Temple and Schur bounds for Fe₂Cu₂ as a cubane

Sites 1, 2 are Fe³⁺ (s = 5/2); sites 3, 4 are Cu²⁺ (s = 1/2). H = Σ J Sᵢ·Sⱼ over 6 bonds (model values, cm⁻¹):
J = 60 on 3–4
J = 30 on 1–2
J = 24 on 2–3
J = 20 on 1–3, 1–4, 2–4
Bound E(S), the lowest energy of total spin S, and find the ground state's spin.

Bounds are rounded outwards (lower ones down, upper ones up), and the squared elements w and the terms of Schur's sum are rounded up. Errors and differences come from the printed numbers.

With S(…) summing spins, H is H₀ = 30 S₁·S₂ + 60 S₃·S₄ + 20 S(1,2)·S(3,4) plus V = 4 S₂·S₃. If S(1,2) and S(3,4) have spins a and b, H₀ has Kambe's levels ε = 5 a(a+1) + 20 b(b+1) + 10 S(S+1) − 307.5. Also 4 S₂·S₃ ≥ −4×(1/2)×(5/2 + 1) = −7.

By Weyl, a sector's nth level is at least its nth ε − 7; ρ is this bound for n = 2. Its first Kambe state has ⟨H⟩ = η ≥ E, where each bond of V adds J × projection factors × the dot product of the groups it joins. V's squared elements w to other states follow from 6j symbols, and only nonzero ones are listed. Temple gives E ≥ η − Σw/(ρ − η) if η < ρ. The Schur complement gives E ≥ L if L < ρ and Σ w/(ε − 7 − L) ≤ η − L.

S = 1, 4 multiplets: (a, b) = (1, 0) at ε = −277.5, (0, 1) at −247.5, (1, 1) at −237.5, (2, 1) at −217.5.
  η = −277.5 + 0 = −277.5, and ρ = −254.5.
  To (0, 1) at −247.5: w = 4²×35/48 < 11.667
  To (1, 1) at −237.5: w = 4²×1/8 = 2
  To (2, 1) at −217.5: w = 4²×4/3 < 21.334
  Temple: E ≥ −277.5 − 35.001/23 ≥ −279.022.
  Schur: L = −278.442 works, as 11.667/23.942 + 2/33.942 + 21.334/53.942 ≤ 0.48731 + 0.05893 + 0.3955 = 0.94174 ≤ 0.942.

S = 0, 2 multiplets: (a, b) = (0, 0) at ε = −307.5, (1, 1) at −257.5.
  η = −307.5 + 0 = −307.5, and ρ = −264.5.
  To (1, 1) at −257.5: w = 4²×35/16 = 35
  Temple: E ≥ −307.5 − 35/43 ≥ −308.314.
  Schur: L = −308.3 works, as 35/43.8 ≤ 0.7991 ≤ 0.8.

Diagonalization certifies −278.3209 ≤ E(1) ≤ −278.3208. Errors from that upper end, relative to η − E ≈ −277.5 + 278.3208 = 0.8208, with Schur and Ritz keeping the lowest Kambe states exactly:
  Weyl: ≥ −284.5 (753%)
  Temple: ≥ −279.022 (85%)
  1 state: ≥ −278.442 (15%), ≤ −277.5 (100%)
  2 states: ≥ −278.389 (8.3%), ≤ −277.883 (53%)
  3 states: ≥ −278.347 (3.2%), ≤ −277.981 (41%)
Second-order perturbation theory, −277.5 − 11.667/30 − 2/40 − 21.334/60 ≈ −278.294, is too high by 3.3% of η − E.

For other spins Weyl gives E(2) ≥ −224.5 from (2, 0), E(3) ≥ −134.5 from (3, 0), E(4) ≥ −14.5 from (3, 1), and no less for the rest. So S = 0 is lowest, by between −278.3209 + 307.5 = 29.1791 and −278.3208 + 308.3 = 29.9792 cm⁻¹.